Checking a proposed bound for six Pauli strings on five qubits

Each site has a spin ½ with Pauli matrices X, Y, Z, and a string is a product of these. A bound on the lowest eigenvalue E₀ is claimed by adding the numbered lines. Is the proof sound, and is the claim true?
  (a) H = −X₃ − Z₄ + Z₁X₃ − X₂Y₄ + Z₂Y₄ − X₂Z₅
    (1) −X₃ ≥ −1
    (2) Z₁X₃ ≥ −1
    (3) −Z₄ − X₂Y₄ + Z₂Y₄ ≥ −√3, as these anticommute
    (4) −X₂Z₅ ≥ −1
    Claim: E₀ ≥ −3 − √3
  (b) H = −X₃ − 3Z₄ − 3Z₁X₃ − 2X₂Y₄ − 2Z₂Y₄ + X₂Z₅
    (1) −X₃ ≥ −1
    (2) −3Z₁X₃ ≥ −3
    (3) −3Z₄ − 2X₂Y₄ − 2Z₂Y₄ ≥ −√17, as these anticommute
    (4) X₂Z₅ ≥ −1
    Claim: E₀ ≥ −5 − √17
  (c) H = 2X₃ − 2Z₄ + 2Z₁X₃ + X₂Y₄ + Z₂Y₄ − X₂Z₅
    (1) 2X₃ ≥ −2
    (2) 2Z₁X₃ ≥ −2
    (3) −2Z₄ + X₂Y₄ ≥ −√5, as these anticommute
    (4) −X₂Z₅ ≥ −1
    Claim: E₀ ≥ −5 − √5
  (d) H = −2X₃ + 2Z₄ + Z₁X₃ − X₂Y₄ + Z₂Y₄ + 2X₂Z₅
    (1) −2X₃ ≥ −2
    (2) Z₁X₃ ≥ −1
    (3) 2Z₄ − X₂Y₄ + Z₂Y₄ ≥ −2, as when one string is ±1 the rest have mean 0
    (4) 2X₂Z₅ ≥ −2
    Claim: E₀ ≥ −7

Proved bounds are rounded outwards (lower ones down, upper ones up). Percentages come from the rounded numbers as printed.

(a) Line by line:
(1) (−X₃)² = 1, so the minimum is −1.
(2) (Z₁X₃)² = 1, so the minimum is −1.
(3) (−Z₄ − X₂Y₄ + Z₂Y₄)² = 3, so the minimum is −√3.
(4) (−X₂Z₅)² = 1, so the minimum is −1.
The left sides add up to H. So the proof is sound, and E₀ ≥ −3 − √3 ≥ −4.7321.

For an upper bound, take these blocks side by side (unnormalized, with Z = 1 on ↑):
  |↓↑⟩ + |↓↓⟩ on sites 1 and 3, with ⟨X₃⟩ = 1, ⟨Z₁X₃⟩ = −1
  4|↑↑↑⟩ + i|↑↓↑⟩ + 5|↓↑↑⟩ + 3i|↓↓↑⟩ on sites 2, 4 and 5, with ⟨Z₄⟩ = 31/51, ⟨X₂Y₄⟩ = 2/3, ⟨X₂Z₅⟩ = 46/51, ⟨Z₂Y₄⟩ = −22/51
A term's mean is the product of its parts' means in the blocks. This gives ⟨H⟩ = −1 − 31/51 − 1 − 2/3 − 22/51 − 46/51 = −235/51 ≤ −4.6078.

Hence −4.7321 ≤ E₀ ≤ −4.6078, a gap of 2.7% of the trial energy's depth below the spectrum's mean (at 0). Numerically (uncertified) E₀ ≈ −4.6131, so the lower bound has 96% of the slack.

(b) Line by line:
(1) (−X₃)² = 1, so the minimum is −1.
(2) (−3Z₁X₃)² = 9, so the minimum is −3.
(3) (−3Z₄ − 2X₂Y₄ − 2Z₂Y₄)² = 17, so the minimum is −√17.
(4) (X₂Z₅)² = 1, so the minimum is −1.
The left sides add up to H. So the proof is sound, and E₀ ≥ −5 − √17 ≥ −9.1232.

For an upper bound, take these blocks side by side:
  |↑↑⟩ + |↑↓⟩ on sites 1 and 3, with ⟨X₃⟩ = ⟨Z₁X₃⟩ = 1
  2|↑↑↑⟩ − 2|↓↑↑⟩ + i|↓↓↑⟩ on sites 2, 4 and 5, with ⟨Z₄⟩ = 7/9, ⟨X₂Y₄⟩ = ⟨Z₂Y₄⟩ = 4/9, ⟨X₂Z₅⟩ = −8/9
This gives ⟨H⟩ = −1 − 3·(7/9) − 3 − 2·(4/9) − 2·(4/9) − 8/9 = −9.

Hence −9.1232 ≤ E₀ ≤ −9, a gap of 1.4% of the trial energy's depth below the spectrum's mean (at 0). Numerically E₀ ≈ −9.0211, so the lower bound has 83% of the slack.

(c) Line by line:
(1) (2X₃)² = 4, so the minimum is −2.
(2) (2Z₁X₃)² = 4, so the minimum is −2.
(3) (−2Z₄ + X₂Y₄)² = 5, so the minimum is −√5.
(4) (−X₂Z₅)² = 1, so the minimum is −1.
The left sides add up to H − (Z₂Y₄), not to H. With the missing term bounded by its size, the argument proves only E₀ ≥ −2 − 2 − √5 − 1 − 1 = −6 − √5 ≥ −8.2361, against the claimed −5 − √5 ≈ −7.2361.

For an upper bound, start from the uniform mixture with Z₁ = Z₄ = X₂Z₅ = 1, X₃ = −1. With c = cos θ and s = sin θ, U = exp(iθG/2) has U†PU = cP + i·sPG if P anticommutes with G. Apply U in turn for
  G = X₂X₄, c₁ = 15/17, s₁ = −8/17
  G = Y₂Y₄Z₅, c₂ = 24/25, s₂ = −7/25
Only products of the fixed strings have nonzero means in the starting state, so ⟨X₃⟩ = ⟨Z₁X₃⟩ = −1, ⟨Z₄⟩ = c₁c₂ = 72/85, ⟨X₂Y₄⟩ = s₁c₂ = −192/425, ⟨Z₂Y₄⟩ = s₂ = −7/25, ⟨X₂Z₅⟩ = c₂ = 24/25. This gives ⟨H⟩ = 2·(−1) − 2·(72/85) + 2·(−1) − 192/425 − 7/25 − 24/25 = −3139/425 ≤ −7.3858. That is below the claimed bound, so the claim is false.

Hence −8.2361 ≤ E₀ ≤ −7.3858, a gap of 12% of the trial energy's depth below the spectrum's mean (at 0). Numerically E₀ ≈ −7.3871, so the lower bound has over 99% of the slack.

(d) Line by line:
(1) (−2X₃)² = 4, so the minimum is −2.
(2) (Z₁X₃)² = 1, so the minimum is −1.
(3) (2Z₄ − X₂Y₄ + Z₂Y₄)² = 6, so the minimum is −√6, not −2. It is reached where no one string is ±1.
(4) (2X₂Z₅)² = 4, so the minimum is −2.
The left sides add up to H. With line (3) corrected, the argument proves only E₀ ≥ −2 − 1 − √6 − 2 = −5 − √6 ≥ −7.4495, against the claimed −7.

For an upper bound, start from the uniform mixture with Z₁ = Z₄ = X₂Z₅ = −1, X₃ = 1. Apply U in turn for
  G = X₂X₄, c₁ = 15/17, s₁ = −8/17
  G = Y₂Y₄Z₅, c₂ = 40/41, s₂ = 9/41
Then ⟨X₃⟩ = 1, ⟨Z₄⟩ = −c₁c₂ = −600/697, ⟨Z₁X₃⟩ = −1, ⟨X₂Y₄⟩ = −s₁c₂ = 320/697, ⟨Z₂Y₄⟩ = −s₂ = −9/41, ⟨X₂Z₅⟩ = −c₂ = −40/41. This gives ⟨H⟩ = −2 + 2·(−600/697) − 1 − 320/697 − 9/41 + 2·(−40/41) = −5124/697 ≤ −7.3515. That is below the claimed bound, so the claim is false.

Hence −7.4495 ≤ E₀ ≤ −7.3515, a gap of 1.3% of the trial energy's depth below the spectrum's mean (at 0). Numerically E₀ ≈ −7.3525, so the lower bound has 99% of the slack.